The best order of 6 unequal parallel dipoles in a linear harmonic trap

6 classical particles move on the x axis: 2 of kind A (moment q = 1, trap energy 0.5x² − 0.5x), 1 of kind B (moment q = 2, trap energy x² − x), 1 of kind C (moment q = 3, trap energy 1.5x²) and 2 of kind D (moment q = 3, trap energy 1.5x² − 0.6x). A pair at distance r adds qq′/r³. Find the order in the ground state, and enclose its energy E₀.

Bounds, including the cost of other orders, are rounded outwards (lower ones down, upper ones up), and the closest rival's energy down and its slack up. Percentages come from the printed bounds.

In a fixed order each pair energy is convex in x′ − x, so it lies above its tangent at trial positions, a constant force 3qq′/r⁴. The particles then decouple. With G the net force on one from the others and the linear term, minimizing kx²/2 − Gx, where k = q, gives E ≥ E_trial − Σ (kx − G)²/(2k) for that whole order. Take CDDBAA at −2.21, −0.76, 0.57, 1.82, 2.87, 3.88. For each later particle, a row gives the distance, the pair energy and the force on that particle.
C₁ | 1.45, 2.9522, 6.108 | 2.78, 0.4189, 0.452 | 4.03, 0.0917, 0.068 | 5.08, 0.0229, 0.014 | 6.09, 0.0133, 0.007
D₂ | 1.33, 3.8255, 8.629 | 2.58, 0.3494, 0.406 | 3.63, 0.0627, 0.052 | 4.64, 0.03, 0.019
D₃ | 1.25, 3.072, 7.373 | 2.3, 0.2466, 0.322 | 3.31, 0.0827, 0.075
B₄ | 1.05, 1.7277, 4.936 | 2.06, 0.2288, 0.333
A₅ | 1.01, 0.9706, 2.883
particle | G | kx | slack
C₁ | −6.649 | −6.63 | 6.0×10⁻⁵
D₂ | −2.398 | −2.28 | 0.0023
D₃ | 1.911 | 1.71 | 0.0067
B₄ | 3.578 | 3.64 | 0.00096
A₅ | 2.941 | 2.87 | 0.0025
A₆ | 3.817 | 3.88 | 0.0020
The rows' pair energies sum to 3.499 + 4.2676 + 3.4013 + 1.9565 + 0.9706, and the trap adds 18.5570. The minimum for CDDBAA is therefore in [32.637, 32.652].

trial for CDDBAA | lower | upper | gap/E₀
equal spacing 1.2 from −2, matched to the equilibrium | 13 | 35 | 67%
equilibrium rounded to 0.1 | 28.6 | 32.8 | 13%
equilibrium rounded to 0.01 | 32.637 | 32.652 | 0.046%
equilibrium rounded to 0.001 | 32.65094 | 32.65123 | 0.00089%

The closest rival, ACDDBA, taken at −2.91, −1.62, −0.24, 1.09, 2.4, 3.61, has the unbalanced forces −0.061, 0.084, −0.099, 0.159, −0.04, −0.033, so it can't go below its energy less its slack, 32.853 − 0.010 = 32.843. Certifying all 180 orders at their equilibria, in interval arithmetic, took 0.3 s. The table has the lowest 14 and the highest two.
rank | order | spacings | E, at least
1 | CDDBAA | 1.45, 1.33, 1.25, 1.05, 1.01 | 32.65121
2 | ACDDBA | 1.30, 1.38, 1.33, 1.31, 1.21 | 32.853
3 | CDDABA | 1.45, 1.33, 1.06, 1.00, 1.18 | 33.271
4 | DCDBAA | 1.42, 1.34, 1.25, 1.05, 1.01 | 33.512
5 | ADCDBA | 1.30, 1.36, 1.33, 1.31, 1.21 | 33.67
6 | CDBDAA | 1.44, 1.21, 1.20, 1.17, 1.01 | 33.87
7 | ACDDAB | 1.29, 1.38, 1.33, 1.11, 1.07 | 33.89
8 | CADDBA | 1.12, 1.06, 1.32, 1.30, 1.20 | 33.93
9 | DCDABA | 1.42, 1.33, 1.06, 1.00, 1.18 | 34.13
10 | CDADBA | 1.43, 1.04, 1.03, 1.29, 1.20 | 34.13
11 | DDCBAA | 1.42, 1.32, 1.25, 1.05, 1.01 | 34.30
12 | CBDDAA | 1.31, 1.21, 1.33, 1.17, 1.02 | 34.40
13 | ADDCBA | 1.30, 1.36, 1.32, 1.31, 1.21 | 34.46
14 | ACDBDA | 1.29, 1.37, 1.21, 1.23, 1.34 | 34.47
179 | BDAADC | 1.32, 1.00, 0.76, 0.98, 1.37 | 43.89
180 | DBAADC | 1.26, 0.90, 0.75, 0.97, 1.36 | 44.44
The first equilibrium's energy is at most 32.65122. So 32.65121 ≤ E₀ ≤ 32.65122, and the ground state is CDDBAA. Any other order costs at least 0.20 more, about 0.61% of E₀.